The dipole moment μ_z of AlB⁺ from density matrices under an energy cap

AlB⁺ has a bond of 2.79 Å, with z pointing from Al to B. Ĥ is the Coulomb Hamiltonian of 5 electrons (12 more are frozen) in 8 orbitals: 5σ² 6σ² 7σ¹ of Hartree–Fock (ROHF) in cc-pVTZ, and the 5 virtual combinations closest to the STO-3G space. Its rounded integrals define a finite-basis problem, not the continuum one. Energies are in mEh, with totals counted from E(ROHF) = −266.221 Eh. The spin-averaged Fock levels are 5σ −742 (81% on B), 6σ −593 (84% on Al), 7σ −321 (86% on B), 2π −58 (92% on B), 3π 25 (92% on Al) and 8σ 84 (83% on Al). Percentages are uncertified weights of orbitals on atoms and, below, of vectors in excitations i → a of the ROHF determinant (only the largest are listed).

ψ is the lowest of 264 ²A₁ states (in C₂v), and A is the dipole moment μ_z, Σqz over all charges q, about the centre of nuclear charge (in D). Operators are projected on these states. Enclose ⟨A⟩ in ψ by semidefinite programs over the 352 elements of the spin-averaged one- and two-electron density matrices, given the electron number N, the spin S and an upper bound U on the energy. Only the mean of S² is imposed, which is weaker than working in the state of largest S_z. Bounds are rounded outwards. Widths are taken from the printed bounds; other table entries, intermediate steps and diagnostics use unrounded values.

The one-electron matrix of A has the rounded eigenvalues −12.46, −9.68 (×2), −6.78, 0.5, 3.73 (×2), 6.98, and the frozen electrons add 17.86. Filling the unrounded ones from either end with 3 up spins and 2 down spins gives A₋ = −36.1 ≤ A ≤ A₊ = 43.1. Shell by shell, ROHF gives 17.863 (frozen electrons) − 2×6.826 (5σ) + 2×2.507 (6σ) − 8.724 (7σ) ≈ 0.50. Every state has ⟨O†O⟩ ≥ 0 for O ~ aa (D), a†a† (Q) and a†a (G), and ⟨O†O + OO†⟩ ≥ 0 for aaa (T1) and a†aa (T2). For O ~ a†a that keep its spin and spatial symmetry, the eigenstate ψ also obeys 8 Brillouin equations ⟨[Ĥ, O]⟩ = 0 (B) and, being the lowest, stability, ⟨[O†, [Ĥ, O]]⟩ ≥ 0 (St). So ⟨A⟩ lies between the extremes of A over all density matrices that pass these tests and have ⟨Ĥ⟩ ≤ U; no gap is needed. With U = −61.46, from full CI, verified dual solutions give these intervals, whose widths are in units of 0.435, the distance from ROHF's 0.502 to the uncertified true 0.067:
conditions | largest block | seconds | energy ≥ | ⟨A⟩ | width
D and occupations ≤ 2 | 16 | 0.64 | −849 | [−22.2, 21.4] | 100
DQ | 16 | 0.79 | −444 | [−12.2, 13.6] | 59
DQG | 24 | 1.3 | −79 | [−3.0, 3.3] | 14
DQG + B | 24 | 1.2 | −79 | [−1.5, 1.7] | 7.4
DQG + T1 + T2 | 160 | 31 | −64.3 | [−1.2, 1.5] | 6.2
DQG + T1 + T2 + B | 160 | 29 | −64.3 | [−0.5, 0.8] | 3.0

B removes 49% of the DQG width. It cannot raise the energy bound, since the relaxed set is closed under orbital rotations. T1 and T2 take the distance from that bound to U from 17.54 to 2.84, for which a square-root law predicts a width of 6.3×√(2.84/17.54) ≈ 2.5; it is 2.7. Keeping occupations between 0 and 2, DQG + B gives [−3.8, 3.4] without D, [−2.2, 1.9] without Q and [−9.4, 10.9] without G.

On states of this N and S, with the squares O†O sorted by O's spin, the DQG certificates read, with rounded multipliers, A + 3.0 ⪰ 0.0977(U − Ĥ) + squares, whose mean in ψ includes 49% from singlet G, 29% from triplet G and 10% from singlet D; and 3.3 − A ⪰ 0.0922(U − Ĥ) + squares, whose mean in ψ includes 46% from singlet G, 29% from triplet G and 13% from singlet D. DQG's extreme one-electron density matrices (uncertified) differ most in:
element | of A | at the minimum | in ψ | at the maximum
6σ–7σ | 3.98 | −0.245 | −0.056 | 0.033
6σ–8σ | 2.58 | −0.096 | −0.023 | 0.088
7σ–8σ | 4 | 0.022 | 0.043 | 0.177
5σ–7σ | 1.99 | −0.043 | −0.006 | 0.062
The minimum has |⟨[Ĥ, O]⟩| = 110 for the rotation of 6σ into 7σ, and a violated doublet T2 condition, led by a†(5σ) a(7σ) a(5σ). The maximum has |⟨[Ĥ, O]⟩| = 110 for the rotation of 7σ into 8σ, and a violated doublet T2 condition, led by a†(7σ) a(5σ) a(8σ).

Looser caps give these intervals, beside the extremes over genuine states under the same cap:
cap U | all ²A₁ states (uncertified) | DQG | DQG + B | DQG + B + St
none | – | [A₋, 43.1] | [−34.1, 39.9] | [−18.7, 21.3]
0 (ROHF) | [−6.1, 6.1] | [−7.0, 6.9] | [−3.9, 3.9] | [−3.9, 3.9]
−58.7 (CISD) | [−1.2, 1.4] | [−3.3, 3.6] | [−1.6, 1.9] | [−1.6, 1.9]
−61.46 (full CI) | [−0.01, 0.14] | [−3.0, 3.3] | [−1.5, 1.7] | [−1.5, 1.7]

Under the ROHF cap, DQG + B gives a narrower interval than perfect knowledge of which density matrices belong to states would. With no cap, B and St leave 51% of DQG's interval, and B alone 93%. Every interval contains the ROHF value, 0.502, so the direction of the correlation shift is not decided. The sign of ⟨A⟩ is left open.